A wire network of five cells at flux 1/3 per square

· 1 · ·
2 2 · ·
2 2 2 3
4 · 5 ·

Equal digits mark the unit squares of one cell, and thin wires follow the cells' outlines. With f = 1/3 flux quanta per square, bound the lowest eigenvalue λ of (−i d/ds − a)², where a is the vector potential along a wire and junctions are Kirchhoff. In a superconductor, λ sets the Little–Parks shift of Tc.

Bounds are rounded outwards (lower ones down, upper ones up). Percentages come from the printed bounds.

From the picture's lower left corner, the junctions are at A(1, 3), B(2, 3), C(3, 2), D(0, 1), E(1, 1), F(2, 1), G(3, 1). A ring of length P whose flux is δ from an integer costs at least (2πδ/P)². Share out each wire's kinetic energy among rings:

cells enclosed | wires | P | flux | level | share | share×level ≥
1 | AB AB′ | 4 | 1/3 | π²/36 | 1/6 | 0.0456
2 | AB AD BC CG DE EF FG | 10 | 5/3 | π²/225 | 2/3 | 0.0292
3 | CG CG′ | 4 | 1/3 | π²/36 | 1/6 | 0.0456
4 | DE DE′ | 4 | 1/3 | π²/36 | 1/6 | 0.0456
5 | FG FG′ | 4 | 1/3 | π²/36 | 1/6 | 0.0456
1, 2, 3 | AB′ AD BC CG′ DE EF FG | 14 | 7/3 | π²/441 | 1/6 | 0.0037
2, 4, 5 | AB AD BC CG DE′ EF FG′ | 14 | 7/3 | π²/441 | 1/6 | 0.0037

No wire's shares may exceed 1 in all, and each wire collects share×level from every ring through it. The phase θ is for later.

wire | cells beside it | ℓ | θ = 2πf∫x dy | share used | cost per probability
AB | 1, 2 | 1 | 0 | 1 | 0.0456 + 0.0292 + 0.0037 = 0.0785
AB′ | 1 | 3 | −2π/3 | 1/3 | 0.0456 + 0.0037 = 0.0493
AD | 2 | 3 | 0 | 1 | 0.0292 + 0.0037 + 0.0037 = 0.0366
BC | 2 | 2 | −4π/3 | 1 | 0.0292 + 0.0037 + 0.0037 = 0.0366
CG | 2, 3 | 1 | −2π | 1 | 0.0292 + 0.0456 + 0.0037 = 0.0785
CG′ | 3 | 3 | −8π/3 | 1/3 | 0.0456 + 0.0037 = 0.0493
DE | 2, 4 | 1 | 0 | 1 | 0.0292 + 0.0456 + 0.0037 = 0.0785
DE′ | 4 | 3 | 2π/3 | 1/3 | 0.0456 + 0.0037 = 0.0493
EF | 2 | 1 | 0 | 1 | 0.0292 + 0.0037 + 0.0037 = 0.0366
FG | 2, 5 | 1 | 0 | 1 | 0.0292 + 0.0456 + 0.0037 = 0.0785
FG′ | 5 | 3 | 2π/3 | 1/3 | 0.0456 + 0.0037 = 0.0493

The cheapest wire bounds the whole, so λ ≥ 0.0366, set by AD, BC and EF. From above, London's trial state has constant modulus. If its phase winds (0, 2, 0, 0, 0) times around the cells, its loop currents 2πj obey Kirchhoff's equations, with lengths as resistances and winding − flux as the source:

4j₁ − j₂ = −1/3
−j₁ + 10j₂ − j₃ − j₄ − j₅ = 2 − 5/3
−j₂ + 4j₃ = −1/3
−j₂ + 4j₄ = −1/3
−j₂ + 4j₅ = −1/3

Thus j = (−1, 0, −1, −1, −1)/12, and Σj×(right side) = 1/9. Times 4π², over the total length 22, this gives λ ≤ 0.1994. The windings (0, 2, 0, 0, 1) give the next-lowest value, 0.3614.

Solving on each wire gives an exact count. The levels below k² number Σ⌊kℓ/π⌋ plus the negative pivots of the Hermitian matrix with diagonal Σ cot kℓ and off-diagonals −Σexp(iθ)/sin kℓ.

Here every kℓ is below π, so only the pivots count.

k | pivots, A to G | count
0.4251 | 2.82, 1.82, 2.42, 1.96, 2.46, 2.33, 0.0087 | 0
0.4252 | 2.82, 1.82, 2.41, 1.96, 2.45, 2.33, −0.00048 | 1

The count gives 0.180710 ≤ λ ≤ 0.180796. The rings reach 20% of that upper bound, and London's exceeds it by 10%.

The three methods at this and other fields:

flux f | rings' bound, best shares | λ | London's bound | windings
1/20 | 0.0154 | 0.0222 to 0.0223 | 0.0225 | (0, 0, 0, 0, 0)
1/10 | 0.0213 | 0.0485 to 0.0486 | 0.0499 | (0, 1, 0, 0, 0)
1/5 | 0.0322 | 0.0774 to 0.0775 | 0.0798 | (0, 1, 0, 0, 0)
3/10 | 0.0717 | 0.159 to 0.160 | 0.170 | (0, 2, 0, 0, 0)
1/3 | 0.0390 | 0.180710 to 0.180796 | 0.200 | (0, 2, 0, 0, 0)
2/5 | 0.0438 | 0.249 to 0.250 | 0.320 | (0, 2, 0, 0, 0)
1/2 | 0.0892 | 0.299 to 0.300 | 0.449 | (0, 3, 0, 0, 0)